Replacing the long-range repulsion in an acyclic C₁₁H₁₃ non-Kekulé triradical by a short-range lower bound

The molecule is C₁₁H₁₃, with the SMILES [CH2]C=CC([CH2])=CC([CH2])=CC=C. Its 11 carbons, numbered in that order, have one π orbital each, and the 10 bonds are 1–2–3–4–5, 6–7–8, 9–10–11, 4–6 and 7–9. The Hamiltonian is H = −t Σ hᵢⱼ + U Σ nᵢ↑nᵢ↓ + Σ Vᵢⱼ(nᵢ − 1)(nⱼ − 1), where hᵢⱼ = Σσ (c†ᵢσ cⱼσ + h.c.) hops along a bond. Here t = 2.4 eV and U = 11.13 eV. The geometry is idealized as flat, with bonds of 1.4 Å and 120° angles; 1–2–3–4, 2–3–4–6, 3–4–6–7, 4–6–7–9, 6–7–9–10 and 7–9–10–11 are trans. The last sum has each pair of atoms once. At r Å apart, Vᵢⱼ is the Mataga–Nishimoto form U/(1 + Ur/14.4) rounded to 0.01 eV, which at the shortest distances gives 5.35 eV at 1.40 Å, 3.87 eV at 2.425 Å and 3.52 eV at 2.80 Å.

E₀ is the lowest energy of this finite Pariser–Parr–Pople model with 11 π electrons. How much of the repulsion can a short-range model keep, while staying below it as an operator?

Bounds are rounded outwards (lower ones down, upper ones up), and the uniform repulsion W is rounded down. Errors come from the printed numbers.

Up to one-body terms the repulsion is ½Σᵢⱼ Vᵢⱼnᵢnⱼ, with Vᵢᵢ = U. Its rows for inequivalent atoms are:
atom 1: 11.13, 5.35, 3.87, 2.88, 2.62, 2.34, 1.95, 1.87, 1.68, 1.47, 1.31
atom 2: 5.35, 11.13, 5.35, 3.87, 3.52, 2.88, 2.34, 2.27, 1.95, 1.68, 1.47
atom 3: 3.87, 5.35, 11.13, 5.35, 3.87, 3.87, 2.88, 2.62, 2.34, 1.95, 1.68
atom 4: 2.88, 3.87, 5.35, 11.13, 5.35, 5.35, 3.87, 3.52, 2.88, 2.34, 1.95
atom 5: 2.62, 3.52, 3.87, 5.35, 11.13, 3.87, 3.52, 3.87, 2.62, 2.27, 1.87
atom 6: 2.34, 2.88, 3.87, 5.35, 3.87, 11.13, 5.35, 3.87, 3.87, 2.88, 2.34

Put xᵢ = nᵢ − 1, so that Σxᵢ = 0; all eigenvalues below are on such neutral vectors. If V − W is positive semidefinite on them, dropping ½x·(V − W)x can only lower the energy. This is Onsager's argument, and it leaves the repulsion W and a one-body potential. The simpler model's ground state, tried in the full H, also gives an upper bound. A uniform on-site W can be as large as V's least eigenvalue, 4.680 eV, whose charge pattern is (0.01, −0.15, 0.26, −0.53, 0.19, 0.43, −0.53, 0.19, 0.26, −0.15, 0.01). With W = 4.68 eV, the dropped term's mean in H's numerical ground state is spread over V's eigenvectors as follows.

eigenvalue v | ⟨x²⟩ along it | ½(v − 4.68)⟨x²⟩
4.680 | 0.5065 | 0.000
4.826 | 0.4756 | 0.035
5.227 | 0.4413 | 0.121
5.488 | 0.4326 | 0.175
6.493 | 0.2242 | 0.203
6.567 | 0.2719 | 0.257
7.805 | 0.2219 | 0.347
8.630 | 0.1308 | 0.258
11.922 | 0.0735 | 0.266
17.143 | 0.0262 | 0.163

A small semidefinite program then chooses, for each of three ranges, a W that is positive semidefinite on neutral vectors and makes that mean nearly least, and V − W ⪰ 0 is checked exactly after rounding. The table has one entry of each symmetry class where some W isn't 0.

atom or pair | V | W on-site | W up to one bond | W up to two bonds
1 | 11.13 | 7.00 | 7.84 | 8.95
2 | 11.13 | 3.79 | 6.25 | 7.78
3 | 11.13 | 5.64 | 5.73 | 7.68
4 | 11.13 | 3.81 | 6.15 | 6.49
5 | 11.13 | 5.87 | 6.58 | 6.17
6 | 11.13 | 5.73 | 5.67 | 7.41
1–2 | 5.35 | 0 | 1.52 | 2.74
2–3 | 5.35 | 0 | 0.47 | 2.10
3–4 | 5.35 | 0 | 0.83 | 1.43
4–5 | 5.35 | 0 | 0.99 | 0.83
4–6 | 5.35 | 0 | 0.72 | 1.46
1–3 | 3.87 | 0 | 0 | 1.38
2–4 | 3.87 | 0 | 0 | 0.19
3–5 | 3.87 | 0 | 0 | 0.17
3–6 | 3.87 | 0 | 0 | 0.64
4–7 | 3.87 | 0 | 0 | 0.32
5–6 | 3.87 | 0 | 0 | 0.04

Each interacting model's energy is certified by Barta's inequality in Lieb's cone of spin-reflection-positive states, in about 3.1 s. The best determinant found, with Sᶻ = 3/2, gives −16.061 eV, which is 1.603 eV above the last row's upper bound. Errors are measured from that bound, as shares of this correlation energy.

W | largest eigenvalue of V − W | dropped term's mean in H's state | Σ⟨nᵢ↑nᵢ↓⟩ in the simpler model | E₀ ≥ | E₀ ≤ | lower bound's error
none (Hartree) | 17.14 | 8.387 | degenerate | −29.244 | – | 722%
uniform on-site | 12.46 | 1.825 | 1.64 | −19.729 | −17.377 | 129%
on-site | 12.07 | 1.336 | 1.56 | −19.150 | −17.484 | 93%
up to one bond | 9.12 | 0.684 | 1.48 | −18.393 | −17.616 | 45%
up to two bonds | 5.52 | 0.341 | 1.44 | −18.018 | −17.651 | 22%
all of V | 0.00 | 0.000 | 1.40 | −17.665 | −17.664 | –

Cutting V off in the fluctuations x, while keeping the one-body potential, isn't safe. Taking U alone or U and the bonds' Vᵢⱼ as W leaves least eigenvalues of −6.45 and −8.58 eV in V − W, and gives energies of about −12.108 and −17.480 eV, both above E₀.